Moment hierarchy for a compass-type model on a four-coordinated trigonal net, K = (−0.8, −1)

Spins 1/2 with Pauli matrices σ = (X, Y, Z) sit on an infinite four-coordinated trigonal net. Its 3D cell has six sites (A1 to A6), and A5(0,0,−1) is A5 shifted by (0,0,−1) cells. Each cell's twelve bonds form two symmetry classes:
class 1, K₁ = −0.8: x-bonds A1–A5, A2–A6, A3–A4; y-bonds A1–A5(0,0,−1), A2–A6(0,0,−1), A3–A4(0,0,−1) (making chains)
class 2, K₂ = −1: z-bonds A1–A2, A1–A3, A2–A3(0,0,1), A4–A5(1,1,0), A4–A6(0,1,0), A5–A6(−1,0,−1) (making chains)
H = Σ K σᵞᵢσᵞⱼ counts each bond once. Here γ is the bond's own axis. Bound the ground-state energy per site, e.

Bounds and proved ranges are rounded outwards (lower ends down, upper ends up), and a tiny safety margin can shift even round values. Gaps and percentages come from the printed numbers.

Let k₁, k₂ be the means of ⟨σᵞσᵞ⟩ over each class. Then e = −0.8 k₁ − k₂. A symmetry that permutes the bonds' axes permutes X, Y and Z with them, by a rotation that includes time reversal if the permutation is odd. Squares give a first bound. Products are symmetrized, so that anticommuting strings cancel, and a string outside H is bounded by ±1.
Call A1 site 0 and A5, A5(0,0,−1), A2, A3 sites 1 to 4, with T₁ = X₀X₁+Y₀Y₂ and T₂ = Z₀Z₃+Z₀Z₄. For V = −2.3 + 0.8 T₁ + T₂,
  0 ≤ V² = 5.29 − 3.68 T₁ − 4.6 T₂ + 0.64 T₁² + 1.6 T₁T₂ + T₂².
On average T₁ = 2k₁, T₂ = 2k₂, T₁² = 2, T₁T₂ = 0 and T₂² ≤ 4, so −7.36 k₁ − 9.2 k₂ ≥ −10.57.
Multiplying by 5/46 gives e ≥ −1.1490.

Any state bounds e from above. These repeat a unit along the given cell vectors, perhaps with commuting or disjoint gates on top, so that interval arithmetic can evaluate them on the infinite lattice.
optimized unit | repeated by | e ≤
six unentangled spins | (1,0,0) (0,1,0) (0,0,1) | −1 + 10⁻⁶
six spins with 12 commuting gates exp(−iθSᶻSᶻ), one a bond, in local axes | (1,0,0) (0,1,0) (0,0,1) | −1.0784
one 12-site cluster | (1,0,1) (0,1,1) (0,0,2) | −1.0463
one 12-site cluster joined by three 4-site gates | (1,0,1) (0,1,1) (0,0,2) | −1.0755

The matrix ⟨P†Q⟩ over any list of operators is positive semidefinite in every state. A ground state averaged over symmetries keeps its energy, so entries can be equated under translations and 12 point operations, and many vanish or coincide by spin symmetries and time reversal. Optimizing over the remaining entries, or moments, is a semidefinite program, whose dual certificate is verified in interval arithmetic. The list is centred on A1, with 1 included, and reach is the sum of an operator's sites' distances from the centre, in bonds. For example, with A1, A5, A5(0,0,−1), A2 as sites 0 to 3, the matrix's real part includes
P \ Q | X₀ | X₁ | iY₀Z₃ | iZ₀Y₂
X₀ | 1 | k₁ | −k₂ | k₁
X₁ | k₁ | 1 | 0 | 0
iY₀Z₃ | −k₂ | 0 | 1 | 0
iZ₀Y₂ | k₁ | 0 | 0 | 1

rung | operators added (how many) | moments | e ≥ | relative gap to −1.0784 | uncertified k₁, k₂ | seconds
1 | X, Y, Z to reach 1 (15); H's own bond strings to reach 1 (4) | 4 | −1.1490 | 6.5% | 0.35, 0.87 | <0.1
2 | X, Y, Z to reach 6 (729); H's own bond strings to reach 8 (117) | 462 | −1.1490 | 6.5% | 0.35, 0.87 | 0.4
3 | other Pauli strings on bonds to reach 10 (1768) | 614 | −1.0993 | 1.9% | 0.25, 0.90 | 0.6
4 | products of spins two steps apart to reach 3 (252) | 1116 | −1.0938 | 1.4% | 0.25, 0.90 | 2
5 | three-spin products to reach 3 (486) | 1342 | −1.0822 | 0.35% | 0.21, 0.91 | 3
6 | H's own bond strings to reach 10 (221); other Pauli strings on bonds to reach 12 (3184); products of spins two steps apart to reach 7 (2160); three-spin products to reach 5 (1080) | 4358 | −1.0814 | 0.28% | 0.21, 0.92 | 53
Three-spin products live on connected triples.

Starting from rung 5's −1.0822, each group of operators is either dropped or extended by one shell, and the extensions' gains were used to choose rung 6:
operators | e ≥ if dropped | next reach (how many) | moments | e ≥ if extended
X, Y, Z | −1.0823 | not run | – | –
H's own bond strings | −1.0833 | 9 (199) | 1839 | −1.0820
other Pauli strings on bonds | −1.0824 | 11 (2872) | 1413 | −1.0822
products of spins two steps apart | −1.0825 | 4 (648) | 1655 | −1.0818
three-spin products | −1.0938 | 5 (1080) | 2361 | −1.0819
Dropping three-spin products costs most, 0.0116 or 305% of that rung's gap. Adding other Pauli strings on bonds gained 0.0497 at first, but only 0.0002 of that is lost by dropping them now.

Rung 6 raises the −1.1490 worked out above to −1.0814, with a separate certificate that isn't printed. So −1.0814 ≤ e ≤ −1.0784, which is 0.0784 to 0.0814 below the unentangled state's −1. Diagonalizing 12 sites with periods (1,0,0) (0,1,0) (0,0,2) gives an uncertified −1.0821, which the lower bound rules out for the infinite lattice. Minimizing and maximizing a mean under rung 5 and e ≤ −1.0784 bounds it too.
symmetry-averaged mean | rung 6, uncertified | best trial state | proved range
k₁ | 0.207 | 0.192 | 0.164 to 0.258
k₂ | 0.916 | 0.925 | 0.872 to 0.947

At other values of K₁, rung 5 and a state with commuting gates, its repeating unit and angles chosen afresh for each row, give these bounds, beside the rung's uncertified means:
K₁ | e ≥ | e ≤ | relative gap | k₁ | k₂
−1.4 | −1.2618 | −1.2302 | 2.6% | 0.39 | 0.72
−1.2 | −1.1900 | −1.1719 | 1.5% | 0.33 | 0.79
−1 | −1.1301 | −1.1211 | 0.80% | 0.27 | 0.86
−0.6 | −1.0457 | −1.0444 | 0.12% | 0.15 | 0.95
−0.4 | −1.0202 | −1.0199 | 0.029% | 0.10 | 0.98
0 | −1.0001 | −0.9999 | 0.020% | 0.00 | 1.00